Two-sided Dirac bounds for a quark with scalar confinement

In the continuum in three dimensions (ħ = c = 1, unit mass), the radial Dirac equations are G′ + κG/r = (1 + S + E − V)F and F′ − κF/r = (1 + S − E + V)G, with V = 0 and S = 2r. Bound the lowest level above −1 for κ = −1, κ = −2 and κ = 1. Errors are relative to E.

Bounds are rounded outwards (lower ones down, upper ones up). Errors come from the printed numbers.

Eliminating F shows that Q = ∫[(G′ + κG/r)²/(1 + S + E − V) + (1 + S − E + V)G²] dr vanishes on an eigenfunction. Its denominator is positive for E > −1, as V ≤ S. Completing the square with any guess y(r) for −F/G gives Q ≥ ∫(1 + y²)(L − E)G² dr, where L = V + ((1 + S)(1 − y²) + y′ − 2κy/r)/(1 + y²). So E ≥ inf L. Since Q falls as E rises, any G with Q < 0 at a trial energy puts a level below it (Talman's minimax). Averages are taken in G². From a simple start, and with coefficients from convex optimization, each step adds the term that does best and can be rounded and proved in interval arithmetic, with near ties going to the shorter formula. A few of the others, picked by rank, are compared with it, using unrounded and uncertified optima. The tables give L at a few radii, the lower bound's error, and the time to round and prove it. Errors are measured from the middle of a validated node count's interval.

Take κ = −1.
1. With y = 0.3, L = V + (0.91(1 + S) + 0.6/r)/1.09 ≥ 2.75, tightest at r ≈ 0.57.
2. Adding e^(−r) removes 98% of the error. That gain would be 96% as large with r e^(−0.5r) and 44% with r/(0.01 + r²). With y = 0.625 − 0.613e^(−r), y′ + 2y/r = 1.25/r + 0.613(r − 2)e^(−r)/r and L ≥ 3.0571, tightest at r ≈ 0.31 and 0.92.
A node count gives 3.062020 < E < 3.062021.
step | L(0.2) | L(0.41) | L(0.71) | L(1.1) | L(2) | error | time
1 | 3.92 | 2.86 | 2.80 | 3.17 | 4.45 | 10% | 9 ms
2 | 3.0654 | 3.0589 | 3.0592 | 3.0601 | 3.212 | 0.16% | 0.1 s
G = r e^(−2r) has ⟨V + S⟩ = 3/2 ≈ 1.5000 and ⟨2²/(4.22 + S − V)⟩ ≈ 0.7138, whose sum is below 2.22, so E ≤ 3.22 (5.2%). G = r e^(−6.59√(r² + 6.25)) has ⟨V + S⟩ ≈ 1.4375127 and ⟨(6.59r/√(6.25 + r²))²/(4.06223 + S − V)⟩ ≈ 0.6247105, whose sum is below 2.06223, so E ≤ 3.06223 (0.0068%). The Schrödinger equation gives about 3.946, rest mass included, which these bounds exclude even without the node count.

Take κ = −2.
1. With y = 0.35, L = V + (0.8775(1 + S) + 1.4/r)/1.1225 ≥ 3.57, tightest at r ≈ 0.89.
2. Adding r/√(4 + r²) removes 96% of the error. That gain would be 99% as large with r/(2 + r). With y = 0.08 + 0.6166r/√(4 + r²), y′ + 4y/r = 0.32/r + 2.4664(5 + r²)/(4 + r²)^(3/2) and L ≥ 3.7821, tightest at r ≈ 0.76 and 1.5.
3. Adding r/√(0.25 + r²) removes 85% of the error. That gain would be 95% as large with r/(0.04 + r²). With y = 0.0056 + 0.577r/√(4 + r²) + 0.09945r/√(0.25 + r²), y′ + 4y/r = 0.0224/r + 2.308(5 + r²)/(4 + r²)^(3/2) + 0.1989(5 + 16r²)/(1 + 4r²)^(3/2) and L ≥ 3.7897, tightest at r ≈ 0.65 and 1.2.
A node count gives 3.791059 < E < 3.791060.
step | L(0.3) | L(0.65) | L(0.97) | L(1.3) | L(2) | error | time
1 | 5.41 | 3.72 | 3.58 | 3.77 | 4.53 | 5.8% | 10 ms
2 | 4.019 | 3.7848 | 3.7846 | 3.7838 | 3.7984 | 0.24% | 0.1 s
3 | 3.7933 | 3.7898 | 3.7905 | 3.7899 | 3.8281 | 0.036% | 0.2 s
G = r² e^(−2.5r) has ⟨V + S⟩ ≈ 2.0000 and ⟨2.5²/(4.92 + S − V)⟩ ≈ 0.9173, whose sum is below 2.92, so E ≤ 3.92 (3.4%). G = r² e^(−7.67√(r² + 9)) has ⟨V + S⟩ ≈ 1.9487098 and ⟨(7.67r/√(9 + r²))²/(4.79132 + S − V)⟩ ≈ 0.8426072, whose sum is below 2.79132, so E ≤ 3.79132 (0.0069%).

Take κ = 1.
1. With y = −0.63/r + 0.5, y′ − 2y/r = 1.89/r² − 1/r and L ≥ 3.75, tightest at r ≈ 0 and 0.90.
2. Adding r/√(4 + r²) removes 95% of the error. That gain would be 99% as large with 1/(0.5 + r). With y = −0.609/r + 0.273 + 0.5137r/√(4 + r²), y′ − 2y/r = 1.827/r² − 0.546/r − 1.0274(2 + r²)/(4 + r²)^(3/2) and L ≥ 3.9234, tightest at r ≈ 0.78 and 1.7.
3. Adding r/√(0.25 + r²) removes 91% of the error. That gain would be 98% as large with 1/(0.2 + r). With y = −0.605/r + 0.171 + 0.474r/√(4 + r²) + 0.1267r/√(0.25 + r²), y′ − 2y/r = 1.815/r² − 0.342/r − 0.948(2 + r²)/(4 + r²)^(3/2) − 0.2534(1 + 8r²)/(1 + 4r²)^(3/2) and L ≥ 3.93205, tightest at r ≈ 0.69 and 1.3.
A node count gives 3.932927 < E < 3.932928.
step | L(0.2) | L(0.57) | L(0.93) | L(1.3) | L(2) | error | time
1 | 4.22 | 3.97 | 3.76 | 3.95 | 4.64 | 4.7% | 80 ms
2 | 4.0130 | 3.9360 | 3.9257 | 3.9280 | 3.9287 | 0.24% | 0.2 s
3 | 3.93392 | 3.93244 | 3.93267 | 3.93206 | 3.9568 | 0.022% | 0.3 s
G = r² e^(−2.4r) has ⟨V + S⟩ = 25/12 ≈ 2.0833 and ⟨(3/r − 2.4)²/(5.07 + S − V)⟩ ≈ 0.9834, whose sum is below 3.07, so E ≤ 4.07 (3.5%). G = r² e^(−1.12r²) has ⟨V + S⟩ ≈ 2.0104801 and ⟨(3/r − 2.24r)²/(4.93307 + S − V)⟩ ≈ 0.9225857, whose sum is below 2.93307, so E ≤ 3.93307 (0.0036%).

Without the node counts, the best bounds above put E(−2) − E(−1) between 0.7274 and 0.7343, and E(1) − E(−2) between 0.1407 and 0.1434, which fixes the sign of this spin–orbit splitting.